Ten spin-½ bosons on Haldane's sphere at 2l = 4 with Coulomb repulsion, total spin 0

N = 10 spin-½ bosons share the 5 orbitals of one Landau level on a sphere, a finite shell with l = 2. That is one flux quantum below the value 2l = (1/2) N of the bosonic integer Hall ν = 2 state. With n_m the number of pairs of angular momentum 2l − m (spin triplets for even m, singlets otherwise), and Haldane's pseudopotentials V_m as coefficients,
H = 1.0828 n₀ + 0.5732 n₁ + 0.4586 n₂ + 0.4115 n₃ + 0.3928 n₄.
These are the rounded values for 1/r (in units of e²/εℓ) in the n = 0 Landau level, with r the chord in magnetic lengths ℓ and radius √2. There is no neutralizing background. Bound the lowest energy E with total spin S = 0.

Bounds are rounded outwards (lower ones down, upper ones up), and the certificate's constant down. Gaps come from the printed numbers.

The 5 numbers n_m ≥ 0 sum to 45, of which S(S + 1)/2 + 3N(N − 2)/8 = 30 are triplets. Spread evenly over the pair states they give 32.73, the mean energy of all 1,176 states with S = S_z = 0. The best S = 0 vector in 1,070 occupation states (90 ms) gives E ≤ 29.23. Gaps to the upper bound are given as shares of the 3.50 gained below that mean.

Minimizing ⟨H⟩ over mean n_m, under conditions that every state obeys, bounds E from below. The rank-k density multipole has the square G_k = 10 + 2 Σ R_k(m) n_m ≥ 0, where the 6j symbol in R_k(m) = 5(−1)^m{2 2 4−m; 2 2 k} makes it a polynomial in x = (4 − m)(5 − m)/12 − 1: R₁ = x, R₂ = (12 x² + x − 4)/7. The spin density gives G′_k = 30 + 2 (Σ_triplet − 3 Σ_singlet) R_k n_m ≥ 0.
With G₁ alone, the minimum 27.70 has n₀ = 60/7, n₁ = 15 and n₂ = 150/7, where R₁ ≈ 0.667, 0, −0.500 and G₁ = 0.
With G₁ and G₂ alone, the minimum 28.51 has n₀ = 72/7, n₁ = 15, n₂ = 110/7 and n₄ = 4, where R₂ ≈ 0.286, −0.571, −0.214, 1.000 and G₁ = G₂ = 0.
Each row gives the bound, and the multipole that its minimum violates most (relative to its constant term), both from unrounded n_m.
conditions | E ≥ | gap | worst multipole | time
G_k, k ≤ 1 | 27.70 | 44% | G₂ = −11 | <1 ms
G_k, k ≤ 2 | 28.51 | 21% | all ≥ 0 | <1 ms
all G_k, G′_k | 28.51 | 21% | all ≥ 0 | <1 ms
Onsager's choice, subtracting the potential's own multipole expansion, gives 28.17 (gap 30%).

A rounded certificate for the full linear program subtracts
0.2373 G₁ + 0.0706 G₂ + 0.0722 (triplets − 30)
from H, leaving the constant −0.9130 and pair energies ≥ 0.6538. So E ≥ 45·0.6538 − 0.9130 ≥ 28.50. The best trial state's excess of 0.73 over that sits, by unrounded values, in G₁ (66%), G₂ (30%) and n₃ (4%). The unrounded certificate, which isn't printed, proves the stronger 28.51.

In all, 28.51 ≤ E ≤ 29.23, with the lower bound from the unrounded certificate.

The mean n_m at each optimum, and the structure factor from all the unrounded n_m (uncertified):
m | x | spread evenly | linear program | best trial
0 | 0.67 | 18.00 | 10.29 | 11.56
1 | 0 | 10.50 | 15.00 | 14.67
2 | −0.50 | 10.00 | 15.71 | 14.01
3 | −0.83 | 4.50 | 0 | 0.33
4 | −1.00 | 2.00 | 4.00 | 4.43
G_k/10 for k = 1, …, 4, linear program: 0, 0, 1.07, 2.50.
Best trial: 0.20, 0.30, 0.83, 2.45.

The same conditions, spin by spin:
S | E ≥ | E ≤
0 | 28.51 | 29.23
1 | 28.58 | 28.98
2 | 28.72 | 29.34
3 | 28.94 | 29.36
4 | 29.23 | 29.91
5 | 30.00 | 30.27
The ground state must have S ≤ 3. A Zeeman term −B S_z forces S = 5 when B > 1.04, and can't when 0 ≤ B < 0.32.